Weighted clusters for the spin-1/2 Heisenberg model on a modulated triangular lattice, J = (1, 0.4, 0.3, −1)

Spins 1/2 sit on an infinite triangular lattice with a periodic pattern of couplings. Its 2D cell has four sites (A1 to A4), and A1(1,0) is A1 shifted by (1,0) cells. Each cell's twelve bonds form four symmetry classes:
class 1, J₁ = 1: A1–A4, A2–A3 (making dimers)
class 2, J₂ = 0.4: A1–A1(1,0), A2–A2(1,0), A3–A3(1,0), A4–A4(1,0) (making chains)
class 3, J₃ = 0.3: A1–A2, A1–A2(1,0), A3–A4(0,1), A3–A4(−1,1) (making chains)
class 4, J₄ = −1: A1–A4(−1,0), A2–A3(−1,0) (making dimers)
H = Σ J Sᵢ·Sⱼ counts each bond once, with ħ = 1. Bound the ground-state energy per site, e.

Bounds are rounded outwards (lower ones down, upper ones up). Gaps and percentages come from the printed numbers.

Let c₁, c₂, c₃, c₄ be the means of ⟨S·S⟩ over each class. Then e = 0.5 c₁ + 0.4 c₂ + 0.3 c₃ − 0.5 c₄. Adding angular momenta shows −c₄ ≥ −1/4 on a bond, c₁ + c₂ ≥ −1 on a two-arm star (A1, A4, A1(1,0)), c₁ + 2c₃ ≥ −5/4 on a three-arm star (A1, A2, A4, A2(1,0)) and c₁ + 2c₂ ≥ −5/4 on a three-arm star (A1, A4, A1(1,0), A1(−1,0)). Multiplying by 0.5, 0.3, 0.15 and 0.05 and summing gives e ≥ −0.6750.

Any state bounds e from above. These repeat a unit along the given cell vectors, perhaps with commuting or disjoint gates on top, so that interval arithmetic can evaluate them on the infinite lattice.
optimized unit | repeated by | e ≤
eight unentangled spins | (2,0) (1,−1) | −0.35 + 10⁻⁶
eight spins with 24 commuting gates exp(−iθSᶻSᶻ), one a bond, in local axes | (2,0) (1,−1) | −0.4522
one 16-site cluster | (4,0) (0,1) | −0.4708
one 16-site cluster joined by three 4-site gates | (4,0) (0,1) | −0.4823

For Anderson's cluster bound, spread one cell's total couplings, 2 for c₁, 1.6 for c₂, 1.2 for c₃ and −2 for c₄, over the matching terms in a cluster, to make an operator W. Averaged over its symmetry copies, ⟨W⟩ = 4e in the ground state, so e ≥ λ/4 for its lowest eigenvalue λ. The weights can be tuned, and other terms added with weights that cancel over equivalent places, since neither changes that average. These are six of 47 clusters tried with tuned weights, each the best trade-off of bound and simplicity in its size range, except IV, picked as a weaker contrast:
I, a triangle with two of its nine neighbours: A1, A2, A1(−1,0), A4(−1,0), A1(−2,0)
II, a class-4 bond with six of its eight neighbours: A1, A4(−1,0), A4, A1(−1,0), A2, A3(0,−1), A1(1,0), A4(−2,0)
III, a class-4 bond with its eight neighbours: A1, A4(−1,0), A4, A1(−1,0), A2, A3(0,−1), A1(1,0), A4(−2,0), A2(1,0), A3(−1,−1)
IV, a class-1 bond with its eight neighbours: A1, A4, A1(1,0), A4(−1,0), A2(1,0), A3(0,−1), A1(−1,0), A4(1,0), A2, A3(1,−1)
V, a class-4 bond with its eight neighbours and two further sites: A1, A4(−1,0), A4, A1(−1,0), A2, A3(0,−1), A1(1,0), A4(−2,0), A2(1,0), A3(−1,−1), A4(1,0), A1(−2,0)
VI, A1 with its six neighbours and seven further sites: A1, A2, A2(1,0), A1(−1,0), A4(−1,0), A4, A1(1,0), A2(−1,0), A4(−2,0), A1(−2,0), A2(2,0), A4(1,0), A1(2,0), A3(0,−1)

The table has certified lower bounds on e, with the number of free weights in brackets. The gap is from a row's best bound to the best trial state's energy, relative to that energy's magnitude, 0.4823.
cluster | sites | bonds by class | equal weights | tuned weights | added pair terms | added four-site terms | gap | seconds
I | 5 | 1+2+2+1 | −0.5800 | −0.5382 (2) | none free | none free | 12% | <0.1
II | 8 | 2+4+4+3 | −0.5402 | −0.5225 (3) | none free | none free | 8.3% | 0.2
III | 10 | 2+6+8+3 | −0.5779 | −0.5155 (6) | −0.5149 (9) | −0.5147 (30) | 6.7% | 0.6
IV | 10 | 3+6+8+2 | −0.5977 | −0.5271 (6) | −0.5268 (9) | −0.5260 (30) | 9.1% | 0.6
V | 12 | 4+8+8+3 | −0.5745 | −0.5134 (8) | −0.5128 (15) | not run | 6.3% | 0.8
VI | 14 | 4+10+10+4 | −0.5512 | −0.5100 (24) | −0.5078 (64) | not run | 5.3% | 33
On VI, tuned weights close 60% of the gap from −0.5512 and added pair terms 3.2%. The 8 sites of II beat the 10 of IV by 0.0035.

Number the sites of V from 1 to 12. Each row's terms share its weight evenly.
for | terms | equal weight | mean in a ground state of that W | tuned weight
c₁ | 1–3, 2–4 | 1 | −0.553 | 1.93
c₁ | 7–11, 8–12 | 1 | −0.635 | 0.07
c₂ | 1–4, 2–3 | 0.4 | −0.276 | 0.62
c₂ | 1–7, 2–8 | 0.4 | −0.287 | 0.77
c₂ | 3–11, 4–12 | 0.4 | −0.316 | 0.19
c₂ | 5–9, 6–10 | 0.4 | −0.738 | 0.02
c₃ | 1–5, 2–6 | 0.3 | −0.004 | 0.39
c₃ | 1–9, 2–10 | 0.3 | −0.002 | 0.4
c₃ | 3–6, 4–5 | 0.3 | −0.063 | 0.25
c₃ | 7–9, 8–10 | 0.3 | −0.060 | 0.16
c₄ | 1–2 | −2/3 | 0.210 | −1.46
c₄ | 3–7, 4–8 | −4/3 | 0.213 | −0.54
Equal weights let c₂ be −0.738 on 5–9 but −0.276 on the equivalent 1–4. Tuning gives these two terms the weights 0.010 and 0.31, and both means become −0.283 in a mixture of the tuned W's lowest states. For total Sᶻ = 0, 1, 2, 3, 4, W's lowest levels are −2.0536, −2.0536, −2.0476, −1.9963, −1.9203, and no other sector goes below the least of them. With these rounded weights, interval Cholesky factorization proves W ≥ −2.0536, so e ≥ −0.5134.

That optimum still tells apart operators that the lattice makes equivalent. Added terms equalize the set below, the best of up to four tried, using two of the seven further free weights.
added terms | mean beforehand | weight
S·S on 3–10, 4–9 | 0.071 | −0.068
S·S on 5–7, 6–8 | 0.112 | 0.085
S·S on 5–12, 6–11 | 0.074 | −0.017
The twelve earlier weights are now 1.945, 0.055, 0.646, 0.721, 0.208, 0.025, 0.45, 0.373, 0.198, 0.179, −1.382, −0.618. With this rounding, W ≥ −2.0516, so e ≥ −0.5129, a gain of 0.0005. The table's −0.5128 comes from a separate certificate, with all 15 free weights tuned to seven decimals.

The best lower bound is the table's entry for VI with added pair terms, whose certificate isn't printed. So −0.5078 ≤ e ≤ −0.4823, which is 0.1323 to 0.1578 below the unentangled state's −0.35. Diagonalizing 20 sites with periods (5,0) (0,1) gives an uncertified −0.5013.
uncertified mean | optimum of cluster VI | best trial state | difference × coefficient in e
c₁ | −0.5682 | −0.5732 | −0.0025
c₂ | −0.2723 | −0.2465 | 0.0103
c₃ | −0.0426 | −0.0122 | 0.0091
c₄ | 0.2039 | 0.1870 | 0.0085
The last column adds up to 0.0254, which differs from cluster VI's gap of 0.0255 owing to rounding.

Retuning cluster V, without added terms, at other values of J₄ gives these bounds, beside its uncertified means:
J₄ | e ≥ | c₁ | c₂ | c₃ | c₄
−1.75 | −0.5954 | −0.52 | −0.32 | −0.04 | 0.23
−1.5 | −0.5674 | −0.53 | −0.31 | −0.04 | 0.22
−1.25 | −0.5400 | −0.55 | −0.30 | −0.04 | 0.22
−0.75 | −0.4879 | −0.58 | −0.27 | −0.05 | 0.20
−0.5 | −0.4638 | −0.61 | −0.24 | −0.06 | 0.18
0 | −0.4227 | −0.66 | −0.17 | −0.08 | 0.14
Used as a trial state at another J₄, the original ground state has energy e + (0.5 c₄)(J₄ + 1), which can't be below that row's bound. Since e ≤ −0.4823, J₄ = 0 gives c₄ ≥ (−0.4227 + 0.4823)/0.5 ≥ 0.119.